Bottom of the lowest band, from local energies, in a one-dimensional lattice with a centre of inversion

A particle in the infinite continuum has H = −∇² + V, where

V = 6 C₁ + 5 C₂ − 3 C₃ − 2.5 C₄
C₁ = cos x
C₂ = cos 2x
C₃ = cos 5x
C₄ = cos 6x

Here x is the position times the lattice's wave number b, and energies are in units of ħ²b²/2m. Bound the least energy E₀, which is measured from V's mean.

Bounds are rounded outwards (lower ones down, upper ones up). Percentages come from the printed numbers.

Term by term V ≥ −(6×1 + 5×1 + 3×1 + 2.5×1) = −16.5, and subdividing the cell proves V ≥ v = −7.11. To improve on E₀ ≥ −7.11, write H = (∇ + ∇S)†·(∇ + ∇S) + ε, with S real and periodic. Here ε = V + ∇²S − |∇S|² is the local energy of exp(−S). The first term is nonnegative and annihilates exp(−S), so min ε ≤ E₀ ≤ max ε (Barta).

Build S from C₁, C₂, C₃ and C₄. Each symmetrized wave C below has −∇²C = tC, so its coefficient in ∇Cᵢ·∇Cⱼ is that in CᵢCⱼ times (tᵢ + tⱼ − t)/2.

wave | t | size at most
C₁ | 1 | 1
C₂ | 4 | 1
C₃ | 25 | 1
C₄ | 36 | 1
C₅ = cos 3x | 9 | 1
C₆ = cos 4x | 16 | 1
C₇ = cos 7x | 49 | 1
C₈ = cos 8x | 64 | 1
C₉ = cos 10x | 100 | 1
C₁₀ = cos 11x | 121 | 1
C₁₁ = cos 12x | 144 | 1

C₁² = 1/2 + (1/2) C₂, so |∇C₁|² = 1/2 − (1/2) C₂
C₁C₂ = (1/2) C₁ + (1/2) C₅, so ∇C₁·∇C₂ = C₁ − C₅
C₁C₃ = (1/2) C₆ + (1/2) C₄, so ∇C₁·∇C₃ = (5/2) C₆ − (5/2) C₄
C₁C₄ = (1/2) C₃ + (1/2) C₇, so ∇C₁·∇C₄ = 3 C₃ − 3 C₇
C₂² = 1/2 + (1/2) C₆, so |∇C₂|² = 2 − 2 C₆
C₂C₃ = (1/2) C₅ + (1/2) C₇, so ∇C₂·∇C₃ = 5 C₅ − 5 C₇
C₂C₄ = (1/2) C₆ + (1/2) C₈, so ∇C₂·∇C₄ = 6 C₆ − 6 C₈
C₃² = 1/2 + (1/2) C₉, so |∇C₃|² = 25/2 − (25/2) C₉
C₃C₄ = (1/2) C₁ + (1/2) C₁₀, so ∇C₃·∇C₄ = 15 C₁ − 15 C₁₀
C₄² = 1/2 + (1/2) C₁₁, so |∇C₄|² = 18 − 18 C₁₁

For S = s₁C₁ + s₂C₂ + s₃C₃ + s₄C₄, ε has mean −0.5 s₁² − 2 s₂² − 12.5 s₃² − 18 s₄², and its terms include C₁ times 6 − s₁ − 2 s₁s₂ − 30 s₃s₄, C₂ times 5 − 4 s₂ + 0.5 s₁², C₃ times −3 − 25 s₃ − 6 s₁s₄ and C₄ times −2.5 − 36 s₄ + 5 s₁s₃.

The coefficients 6, 1.25, −0.12 and −5/72 would make ∇²S cancel V. Tuned for a term-by-term estimate, S = −0.12 C₃ − 0.069 C₄ gives
ε = −0.265698 + 5.7516 C₁ + 5 C₂ − 0.016 C₄ + 0.18 C₉ + 0.2484 C₁₀ + 0.085698 C₁₁.
The waves add up to at most 11.282 in size, so E₀ ≥ −11.55, which is no better than v.

Tuned for the true minimum, S = 0.94 C₁ + 0.49 C₂ − 0.1 C₃ − 0.068 C₄ gives
ε = −1.130232 + 3.9348 C₁ + 3.4818 C₂ − 0.11648 C₃ − 0.522 C₄ + 1.4112 C₅ + 1.35004 C₆ − 0.87352 C₇ − 0.39984 C₈ + 0.125 C₉ + 0.204 C₁₀ + 0.083232 C₁₁.
Subdivision proves −4.10 ≤ ε ≤ 7.6 everywhere.

Since min ε is concave in S, it can be maximized numerically, and then proved by subdivision. The listed waves join S in order of their terms' sizes in the last ε above. The shortfall is measured from the upper end of −3.46904 ≤ E₀ ≤ −3.46903, which Ritz's method and a Schur complement give in 54 fully symmetric functions (the ground state is positive, so it has that symmetry).

waves in S | rounded coefficients of C₁, C₂, C₃, C₄ | E₀ ≥ | relative shortfall | time
C₁, C₂, C₃ and C₄ | 0.95, 0.50, −0.10, −0.068 | −4.082 | 18% | 18 ms
+ C₅, C₆ | 1.4, 0.92, −0.03, −0.03 | −3.562 | 2.7% | 37 ms
+ C₇, C₈, C₁₀ | 1.4, 0.88, −0.04, −0.04 | −3.502 | 0.95% | 43 ms
+ C₉, C₁₁ | 1.5, 0.94, −0.02, −0.03 | −3.4751 | 0.17% | 37 ms

Add one wave to C₁, C₂, C₃ and C₄ and optimize again, for six of the seven others. C₅ with a rounded coefficient of −0.14 gives E₀ ≥ −3.784 (removing 49% of the shortfall), C₆ with 0.081 gives −3.662 (69%), C₇ with −0.011 gives −4.022 (9.8%), C₉ with −0.0021 gives −3.976 (17%) and C₁₀ with 0.00066 gives −4.062 (3.3%). C₈ removes little or nothing.

Second-order perturbation theory gives −6²×(1/2)/1 − 5²×(1/2)/4 − 3²×(1/2)/25 − 2.5²×(1/2)/36 ≈ −21.39, which is provably too low, by about 517% of |E₀|.